Ground-state bootstrap of two coupled Kerr oscillators with one- and two-photon driving

Bosonic modes a and b have, with no cut-off on the number of quanta,
  H = a†²a² − 2a†a − 0.5(a†² + a²) + b†²b² − b†b − 2(b† + b) + 0.25(a†b† + ab).
Bound its lowest eigenvalue E₀ on both sides.

Bounds, including derived ones, are rounded outwards (lower ones down, upper ones up). Widths and growth factors come from the printed numbers.

Means are taken in a ground state, averaged over complex conjugation, so they are real. The equations of motion are
  [a, H] = 2a†a² − a† − 2a + 0.25b†
  [b, H] = 2b†b² + 0.25a† − b − 2
Stationarity, ⟨[O, H]⟩ = 0, gives
  O = a: 2⟨a†a²⟩ − 3⟨a⟩ + 0.25⟨b⟩ = 0
  O = b: 2⟨b†b²⟩ + 0.25⟨a⟩ − ⟨b⟩ − 2 = 0
  O = a²: 4⟨a†a³⟩ − 2⟨a²⟩ − 2⟨a†a⟩ + 0.5⟨b†a⟩ − 1 = 0
  O = a†b: −2⟨a†b†a²⟩ + 2⟨b†²ab⟩ + 0.25⟨a²⟩ + ⟨ab⟩ + ⟨b†a⟩ − 0.25⟨b²⟩ − 2⟨a⟩ = 0
  O = ab: 2⟨a†a²b⟩ + 2⟨b†ab²⟩ + 0.25⟨a†a⟩ − 3⟨ab⟩ − ⟨b†a⟩ + 0.25⟨b†b⟩ − 2⟨a⟩ + 0.25 = 0
No operator lowers the ground energy, so ⟨O†[H, O]⟩ ≥ 0:
  O = a: −2⟨a†²a²⟩ + ⟨a²⟩ + 2⟨a†a⟩ − 0.25⟨ab⟩ ≥ 0
  O = a†: 2⟨a†²a²⟩ − ⟨a²⟩ + 2⟨a†a⟩ + 0.25⟨ab⟩ − 2 ≥ 0
  O = b: −2⟨b†²b²⟩ − 0.25⟨ab⟩ + ⟨b†b⟩ + 2⟨b⟩ ≥ 0
  O = b†: 2⟨b†²b²⟩ + 0.25⟨ab⟩ + 3⟨b†b⟩ − 2⟨b⟩ − 1 ≥ 0
  O = a†a: 2⟨a²⟩ − 0.25⟨ab⟩ ≥ 0
  O = a†b: 2⟨a†²b†a²b⟩ − 2⟨a†b†²ab²⟩ − 0.25⟨a†a²b⟩ − ⟨b†a²b⟩ + 3⟨a†b†ab⟩ + 0.25⟨b†ab²⟩ − 2⟨b†²b²⟩ + 2⟨a†ab⟩ − 0.5⟨ab⟩ − ⟨b†b⟩ + 2⟨b⟩ ≥ 0

For a short certificate, H equals −8.6 + v†Gv, where the positive pivots of G's Gaussian elimination show that it is a sum of squares:
  v = (a², b†b, a†a, b, a, b†, a†, 1), G = [0.2772, 0, 0, 0, 0.02437, 0, 0, −0.4046; 0, 1, 0, 0.5269, −0.094, −0.5269, 0.094, −1.686; 0, 0, 0.7228, 0.0405, −0.27687, −0.0405, 0.2525, −1.482; 0, 0.5269, 0.0405, 0.9771, 0.0309, 0, 0.1457, −2.021; 0.02437, −0.094, −0.27687, 0.0309, 0.1329, 0.1043, −0.0954, 0.5467; 0, −0.5269, −0.0405, 0, 0.1043, 0.3949, −0.0309, 0.5479; 0, 0.094, 0.2525, 0.1457, −0.0954, −0.0309, 0.1083, −0.7992; −0.4046, −1.686, −1.482, −2.021, 0.5467, 0.5479, −0.7992, 8.0968], pivots ≈ 0.28, 1.0, 0.72, 0.70, 0.0027, 0.0024, 0.0011, 0.042
So E₀ ≥ −8.6.

By themselves, squares O†O with O above degree 2 add nothing, since their leading terms can't cancel. They count in the rows that impose both ⟨O†O⟩ ≥ 0 and ⟨O†[H, O]⟩ ≥ 0. The table has the least and greatest ⟨H⟩ that the constraints allow, for all O up to a degree, from exactly checked semidefinite duals. The width between them is relative to 0.983, the best upper bound's gain over the best coherent state, whose energy is about −7.166.

constraints | free moments | lower | upper | width | seconds
squares only | 37 | −8.218 | none | — | 0.05
both, degree 2 | 51 | −8.200 | −5.190 | 3.1 | 0.1
both, degree 3 | 120 | −8.1523 | −6.834 | 1.3 | 2
both, degree 4 | 228 | −8.148529097 | −8.148502 | 2.8×10⁻⁵ | 25

A trial state with 30 oscillator states a mode gives E₀ ≤ −8.148529091. With constraints left out at degree 3, each bound's distance from the opposite end of the best interval, [−8.148529097, −8.148529091], grows by the factor in brackets:

restriction | lower | upper
O above degree 2 only annihilates | −8.168 (×5.2) | −5.630 (×1.9)
O above degree 2 has at most one creation operator | −8.167 (×4.9) | −6.451 (×1.3)
no O above degree 2 mixes modes | −8.1538 (×1.4) | −6.776 (×1.0)
⟨O†[H, O]⟩ ≥ 0 only to degree 2, stationarity kept | −8.1578 (×2.5) | −6.641 (×1.1)
⟨O†O⟩ only to degree 2 | −8.170 (×5.7) | −6.633 (×1.2)

With ⟨H⟩ at most the trial state's energy, the constraints bound other means, beside uncertified values.

mean of | certified at degree 3 | an optimum with squares only
a†a | [1.843, 1.879] | 1.89
b†b | [1.7061, 1.7102] | 1.70
a†²a² | [2.37, 2.48] | 2.36
a† + a | [−2.59, −2.47] | −2.29
a†² + a² | [2.683, 2.736] | 2.75
a†b + b†a | [−3.14, −3.00] | −2.79
a†b† + ab | [−3.32, −3.18] | −2.97
a†b†ab | [3.218, 3.279] | 3.27

The best coherent state, rounded to a = −1.3 and b = 1.2, gives E₀ ≤ −7.160. The ratio ⟨a†²a²⟩/⟨a†a⟩² is in [0.671, 0.731], so the number distribution is narrower than Poisson's. The covariance of a†a and b†b is positive, in [0.004, 0.14].